Weighted Anderson clusters for the spin-2 Heisenberg chain with biquadratic exchange

Each site n ∈ ℤ has a spin Sₙ of length 2 (ħ = 1), and

H = Σₙ [Sₙ·Sₙ₊₁ + 0.5 (Sₙ·Sₙ₊₁)²].

Bound the ground-state energy per site, e, by sharing each coupling among its copies in a finite cluster, equally and then optimally.

Gaps come from the printed, rounded bounds.

If the translates of K add up to H, then e is at least K's lowest level. All bounds are verified and rounded outwards. On S₁S₂, equal shares give

K = S₁·S₂ + (1/2) (S₁·S₂)².

The sectors of K begin at 12 for total spin 0 (1 multiplet), 7.5 for 1 (1), 1.5 for 2 (1), 0 for 3 (1) and 12 for 4 (1). So e ≥ 0.

On S₁…S₄, equal shares give

K = (1/3) (S₁·S₂ + S₂·S₃ + S₃·S₄) + (1/6) [(S₁·S₂)² + (S₂·S₃)² + (S₃·S₄)²].

The lowest sectors of K begin at 0.795 for total spin 0 (5 multiplets), 0.901 for 1 (12), 1.048 for 2 (16), 0.915 for 3 (17), 0.799 for 4 (15) and 0.856 for 5 (10). So e ≥ 0.795.

The lowest multiplet has ⟨S₁·S₂⟩ = −0.56, ⟨S₂·S₃⟩ = −1.23 and ⟨S₃·S₄⟩ = −0.56; ⟨(S₁·S₂)²⟩ = 2.06, ⟨(S₂·S₃)²⟩ = 5.35 and ⟨(S₃·S₄)²⟩ = 2.06. To first order, moving part of a positive coupling to a copy with a higher mean raises the level, though the joint optimum need not follow this for every copy. Optimizing and rounding gives

K = 0.32 S₁·S₂ + 0.36 S₂·S₃ + 0.32 S₃·S₄ + 0.14 (S₁·S₂)² + 0.22 (S₂·S₃)² + 0.14 (S₃·S₄)².

The lowest sectors of K begin at 0.859 for total spin 0, 0.973 for 1, 1.188 for 2, 0.999 for 3, 0.8577 for 4 and 0.928 for 5. So e ≥ 0.857. This cluster's 0.858 in the table below uses the shares before rounding.

Matrix-product states of bond dimension χ give e ≤ 1.468 (χ = 2), 1.233 (χ = 4), 1.201 (χ = 8), 1.193 (χ = 16), 1.184 (χ = 32) and 1.176 (χ = 48). The table has each cluster's lower bound with equal shares, that level's total spin, and the bound with optimized shares. A gap is the distance to 1.176 as a fraction of that bound's depth below the infinite-temperature energy of 6.

cluster | states | equal shares | total spin | gap | optimized | gap | time
S₁S₂ | 25 | 0 | 3 | 24% | 0 | 24% | 0.01 s
S₁S₂S₃ | 125 | 0.587 | 4 | 12% | 0.587 | 12% | 0.02 s
S₁…S₄ | 625 | 0.795 | 0 | 7.9% | 0.858 | 6.6% | 0.2 s
S₁…S₅ | 3125 | 0.907 | 5 | 5.6% | 0.975 | 4.2% | 2 s
S₁…S₆ | 15625 | 0.950 | 4 | 4.7% | 1.045 | 2.7% | 9 s

So 1.045 ≤ e ≤ 1.176. The lower bound comes from the row S₁…S₆, by a separate certificate that is not printed. On S₁…S₅ optimizing gains 0.068. With the rest kept equal, reweighting Sₙ·Sₙ₊₁ alone recovers 39% of the unrounded gain; (Sₙ·Sₙ₊₁)² alone, 84% (separate gains need not add up).

On S₁…S₆, the rounded shares below, listed from left to right, prove e ≥ 1.027. This cluster's 1.045 in the table above uses the shares before rounding. At the optimum, some state of the lowest level gives all copies of a term one mean. The means are uncertified.

term | copies' means at equal shares | new shares | common mean at the optimum | trial state
Sₙ·Sₙ₊₁ | −0.82, −1.33, −1.19, −1.33, −0.82 | 0.15, 0.18, 0.34, 0.18, 0.15 | −1.097 | −1.197
(Sₙ·Sₙ₊₁)² | 2.79, 4.98, 4.95, 4.98, 2.79 | 0.05, 0.12, 0.16, 0.12, 0.05 | 4.286 | 4.745

Periodic rings have the uncertified energies per site 0.8738 for 4 sites (below [1.045, 1.176]), 1.2682 for 5 (above) and 1.1445 for 6 (inside).

With coupling J on (Sₙ·Sₙ₊₁)², the cluster S₁…S₄ has these rounded best shares. The upper bounds use χ ≤ 16.

J | equal-share bound | shares of Sₙ·Sₙ₊₁ | (Sₙ·Sₙ₊₁)² | e ≥ | e ≤
0.25 | −0.459 | 0.3, 0.4, 0.3 | 0.075, 0.1, 0.075 | −0.456 | −0.284
0.75 | 1.569 | 0.3, 0.4, 0.3 | 0.2, 0.35, 0.2 | 1.726 | 2.301
1 | 2.330 | 0.25, 0.5, 0.25 | 0.25, 0.5, 0.25 | 2.574 | 3.352
1.5 | 3.841 | 0.3, 0.4, 0.3 | 0.4, 0.7, 0.4 | 4.239 | 5.398